Eleven impenetrable particles of unequal masses

Point particles of masses 1, 4, 4, 2, 6, 3, 2, 6, 1, 4 and 4 keep that order in a hard box of length 1. H = −Σ(1/mᵢ)∂ᵢ², and ψ vanishes at every contact, so this is a billiard in an 11-simplex. Bound its ground energy E, in units of π².

Bounds are rounded outwards (lower ones down, upper ones up). Percentages come from the printed bounds.

Equal masses m are free fermions with E = 506/m, and adding mass lowers E, so 253/3 ≤ E ≤ 506.

Let s₀, …, s₁₁ be the gaps. Their product φ is positive, and its local energy Hφ/φ, whose minimum is a lower bound (Barta), is 2/(s₀s₁) + 1/(2s₁s₂) + 1/(2s₂s₃) + 1/(s₃s₄) + 1/(3s₄s₅) + 2/(3s₅s₆) + 1/(s₆s₇) + 1/(3s₇s₈) + 2/(s₈s₉) + 1/(2s₉s₁₀) + 1/(2s₁₀s₁₁). Apply AM–GM with the weights (8, 3, 3, 5, 2, 4, 5, 2, 7, 2, 5)/46. The resulting monomial is least at s = (8, 11, 6, 8, 7, 6, 9, 7, 9, 9, 7, 5)/92, so π²E ≥ 8×46³/(5⁵·6¹²·7²⁸·8²⁶·9²⁷·10¹⁰·11¹¹·12¹⁴·20⁵)^(1/46), or E ≥ 124.9.

Dropping the kinetic energy of every (k + 1)-th particle turns it into a wall that may stand anywhere. A block between walls costs e/length², and by Hölder the blocks together cost at least (Σ∛e)³. Unequal blocks are triangles and tetrahedra, certified by finite elements. Their e and all cube roots are rounded down.

k | frozen particles | blocks' masses and e | cost
1 | 1, 3, 5, 7, 9, 11 | (4) 1/4; (2) 1/2; (3) 1/3; (6) 1/6; (4) 1/4 | (0.629 + 0.793 + 0.693 + 0.550 + 0.629)³ ≥ 35.74
1 | 2, 4, 6, 8, 10 | (1) 1; (4) 1/4; (6) 1/6; (2) 1/2; (1) 1; (4) 1/4 | (1 + 0.629 + 0.550 + 0.793 + 1 + 0.629)³ ≥ 97.39
2 | 1, 4, 7, 10 | (4, 4) 5/4; (6, 3) 1.214; (6, 1) 2.475; (4) 1/4 | (1.077 + 1.066 + 1.352 + 0.629)³ ≥ 70.13
2 | 2, 5, 8, 11 | (1) 1; (4, 2) 1.821; (3, 2) 2.062; (1, 4) 2.812 | (1 + 1.221 + 1.272 + 1.411)³ ≥ 117.9
2 | 3, 6, 9 | (1, 4) 2.812; (2, 6) 1.555; (2, 6) 1.555; (4, 4) 5/4 | (1.411 + 1.158 + 1.158 + 1.077)³ ≥ 110.8
3 | 1, 5, 9 | (4, 4, 2) 4.581; (3, 2, 6) 4.358; (4, 4) 5/4 | (1.660 + 1.633 + 1.077)³ ≥ 83.45
3 | 2, 6, 10 | (1) 1; (4, 2, 6) 3.962; (2, 6, 1) 7.398; (4) 1/4 | (1 + 1.582 + 1.948 + 0.629)³ ≥ 137.3
3 | 3, 7, 11 | (1, 4) 2.812; (2, 6, 3) 4.622; (6, 1, 4) 5.466 | (1.411 + 1.665 + 1.761)³ ≥ 113.1
3 | 4, 8 | (1, 4, 4) 6.327; (6, 3, 2) 4.415; (1, 4, 4) 6.327 | (1.849 + 1.640 + 1.849)³ ≥ 152.1

Each particle moves in k of its k + 1 rows, so E ≥ 35.74 + 97.39 ≥ 133.1, E ≥ (70.13 + 117.9 + 110.8)/2 ≥ 149.4 and E ≥ (83.45 + 137.3 + 113.1 + 152.1)/3 ≥ 161.9. From above, try Πsᵃ, with a power a for each gap.

gap | adjacent Σ1/m | a | Σ(1/m)/(2a − 1) | mean s
s₀ | 1 | 3/2 | 1/2 | 4/47 = 0.085
s₁ | 1 + 1/4 = 5/4 | 7/4 | 1/2 | 4.5/47 = 0.096
s₂ | 1/4 + 1/4 = 1/2 | 5/4 | 1/3 | 3.5/47 = 0.074
s₃ | 1/4 + 1/2 = 3/4 | 3/2 | 3/8 | 4/47 = 0.085
s₄ | 1/2 + 1/6 = 2/3 | 3/2 | 1/3 | 4/47 = 0.085
s₅ | 1/6 + 1/3 = 1/2 | 5/4 | 1/3 | 3.5/47 = 0.074
s₆ | 1/3 + 1/2 = 5/6 | 3/2 | 5/12 | 4/47 = 0.085
s₇ | 1/2 + 1/6 = 2/3 | 3/2 | 1/3 | 4/47 = 0.085
s₈ | 1/6 + 1 = 7/6 | 7/4 | 7/15 | 4.5/47 = 0.096
s₉ | 1 + 1/4 = 5/4 | 7/4 | 1/2 | 4.5/47 = 0.096
s₁₀ | 1/4 + 1/4 = 1/2 | 5/4 | 1/3 | 3.5/47 = 0.074
s₁₁ | 1/4 | 1 | 1/4 | 3/47 = 0.064

With Σ(2a + 1) = 47 and the fourth column's sum, Dirichlet's integral gives π²E ≤ 46×45×(187/40)/4. A polynomial factor improves on it:

degree | terms | E ≤ | excess over 161.9 | time
0 | 1 | 245.2 | 51% | 8 ms
1 | 12 | 243.2 | 50% | 9 ms
2 | 78 | 222.4 | 37% | 20 ms
3 | 364 | 217.4 | 34% | 0.3 s

So 161.9 ≤ E ≤ 217.4, where the lower bound is that of k = 3. The last trial state has the mean gaps (0.091, 0.099, 0.074, 0.084, 0.081, 0.074, 0.087, 0.081, 0.097, 0.099, 0.074, 0.059).